An electron in a layer with a magnetic field: hypervirial bounds

In effective atomic units, H = −½ d²/dz² + 0.03125(z − 0.75)² acts in the 1D continuum region 0 < z < 3, with ψ = 0 on both walls. A magnetic field B = 0.25 lies in the plane of the walls, and the momentum along them centres its parabola at z = 0.75. Use moments of the density to locate E, the lowest level, and its force on the wall at z = R = 3, meaning −∂E/∂R at fixed potential.

Bounds, including intermediate ones, are rounded outwards (lower ones down, upper ones up), and the e at which the search starts is rounded down. Gaps come from the printed numbers.

With z = 3x and e = 18E, u = ψ obeys −u″ + Qu = eu, where Q = 81/256 − (81/32)x + (81/16)x². Let ∫u² dx = 1 and w = u′(1)². For g(0) = 0, the commutator with g∂ + ∂g gives ⟨Dg⟩ = g(1)w, where Dg = ½g‴ + 2(e − Q)g′ − Q′g. So
  g = x: w = 2e − 81/128 + (243/32)⟨x⟩ − (81/4)⟨x²⟩
  g = x²: w = 4e⟨x⟩ − (81/64)⟨x⟩ + (405/32)⟨x²⟩ − (243/8)⟨x³⟩
  g = x³: w = 6e⟨x²⟩ + 3 − (243/128)⟨x²⟩ + (567/32)⟨x³⟩ − (81/2)⟨x⁴⟩
  g = x⁴: w = 8e⟨x³⟩ + 12⟨x⟩ − (81/32)⟨x³⟩ + (729/32)⟨x⁴⟩ − (405/8)⟨x⁵⟩
  g = x⁵: w = 10e⟨x⁴⟩ + 30⟨x²⟩ − (405/128)⟨x⁴⟩ + (891/32)⟨x⁵⟩ − (243/4)⟨x⁶⟩
  g = x⁶: w = 12e⟨x⁵⟩ + 60⟨x³⟩ − (243/64)⟨x⁵⟩ + (1053/32)⟨x⁶⟩ − (567/8)⟨x⁷⟩
  g = x⁷: w = 14e⟨x⁶⟩ + 105⟨x⁴⟩ − (567/128)⟨x⁶⟩ + (1215/32)⟨x⁷⟩ − 81⟨x⁸⟩
  g = x⁸: w = 16e⟨x⁷⟩ + 168⟨x⁵⟩ − (81/16)⟨x⁷⟩ + (1377/32)⟨x⁸⟩ − (729/8)⟨x⁹⟩
If Dg > 0 inside and g(1) ≤ 0, the two sides have opposite signs, so no level has that e. Dg is linear in e, so checking two energies excludes all between. The windows below are placed knowing the levels, from local-energy bounds.

Since 9/512 − (3/64)z + 0.03125z² ≥ 0, and the lowest level without it is at least 0.5483, E ≥ 0.5483. The search therefore starts at e = 9.

g = 3x − 3x² − 14x³ − 10x⁴ + 83x⁵ − 87x⁶ + 28x⁷ has g(1) = 0 and
  Dg = e(6 − 12x − 84x² − 80x³ + 830x⁴ − 1044x⁵ + 392x⁶) − 5619/128 − (5979/64)x + (154743/64)x² − (42813/8)x³ + (386121/128)x⁴ + (201447/64)x⁵ − (64233/8)x⁶ + (28917/4)x⁷ − 2268x⁸.
At e = 9 that is 1293/128 − (12891/64)x + (106359/64)x² − (48573/8)x³ + (1342281/128)x⁴ − (399897/64)x⁵ − (36009/8)x⁶ + (28917/4)x⁷ − 2268x⁸, which stays above 1.3 on 0 < x < 1, coming closest near x = 0.12.
At e = 9.5 that is 1677/128 − (13275/64)x + (103671/64)x² − (48893/8)x³ + (1395401/128)x⁴ − (433305/64)x⁵ − (34441/8)x⁶ + (28917/4)x⁷ − 2268x⁸, which stays above 0.4 on 0 < x < 1, coming closest near x = 0.46.
This excludes 9 ≤ e ≤ 9.5.

g = 5x − 3x² − 9x³ − 78x⁴ + 225x⁵ − 204x⁶ + 68x⁷ − 4x⁸ has g(1) = 0 and
  Dg = e(10 − 12x − 54x² − 624x³ + 2250x⁴ − 2448x⁵ + 952x⁶ − 64x⁷) − 3861/128 − (57231/64)x + (848367/128)x² − (387549/32)x³ + (642003/128)x⁴ + (330117/32)x⁵ − (661851/32)x⁶ + (136485/8)x⁷ − (45441/8)x⁸ + (729/2)x⁹.
At e = 9.5 that is 8299/128 − (64527/64)x + (782703/128)x² − (577245/32)x³ + (3378003/128)x⁴ − (414075/32)x⁵ − (372443/32)x⁶ + (131621/8)x⁷ − (45441/8)x⁸ + (729/2)x⁹, which stays above 0.48 on 0 < x < 1, coming closest near x = 0.79.
At e = 10 that is 8939/128 − (64911/64)x + (779247/128)x² − (587229/32)x³ + (3522003/128)x⁴ − (453243/32)x⁵ − (357211/32)x⁶ + (131365/8)x⁷ − (45441/8)x⁸ + (729/2)x⁹, which stays above 0.28 on 0 < x < 1, coming closest near x = 0.48.
This excludes 9.5 ≤ e ≤ 10.

g = −2x² + 29x⁴ − 65x⁵ + 53x⁶ − 15x⁷ has g(1) = 0 and
  Dg = e(−8x + 232x³ − 650x⁴ + 636x⁵ − 210x⁶) + (11217/32)x − (31605/16)x² + (101355/32)x³ − (90711/128)x⁴ − (222669/64)x⁵ + (737181/128)x⁶ − (138429/32)x⁷ + 1215x⁸.
At e = 18 that is (6609/32)x − (31605/16)x² + (234987/32)x³ − (1588311/128)x⁴ + (510003/64)x⁵ + (253341/128)x⁶ − (138429/32)x⁷ + 1215x⁸, which stays above 2.7x on 0 < x < 1, coming closest near x = 0.67.
At e = 24 that is (5073/32)x − (31605/16)x² + (279531/32)x³ − (2087511/128)x⁴ + (754227/64)x⁵ + (92061/128)x⁶ − (138429/32)x⁷ + 1215x⁸, which stays above 0.61x on 0 < x < 1, coming closest near x = 0.22.
This excludes 18 ≤ e ≤ 24.

Local-energy bounds show that the lowest level is the only one between e = 10 and 18, with the next Δ ≈ 29.8 higher. For each degree of g, linear programs extend chains of excluded windows inwards from those two values until the steps become small, each aimed part of the way to the known level and checked exactly. On what is left, any g with g(1) = 1 puts w between the extremes of Dg.
degree | new windows | e ≥ | e ≤ | gap/Δ | w ≥ | w ≤ | seconds
4 | 0 | 10.0 | 18.0 | 0.27 | 17 | 34 | 0.06
6 | 0 | 10.0 | 18.0 | 0.27 | 17 | 34 | 0.09
8 | 16 | 10.23 | 10.60 | 0.012 | 17.99 | 18.67 | 0.4
10 | 16 | 10.334 | 10.350 | 5.4e-4 | 18.183 | 18.212 | 0.5
12 | 19 | 10.34379 | 10.34429 | 1.7e-5 | 18.20043 | 18.20135 | 0.7
The best of these give 0.574655 ≤ E ≤ 0.574683, and the force w/(2R³) = w/54 lies between 0.337045 and 0.337063.

The eigenfunction has e ≈ 10.34, ⟨x⟩ ≈ 0.4945 and ⟨x²⟩ ≈ 0.2770 (uncertified), so the first relation reads w ≈ 20.68 − 0.63 + 3.76 − 5.61 ≈ 18.2.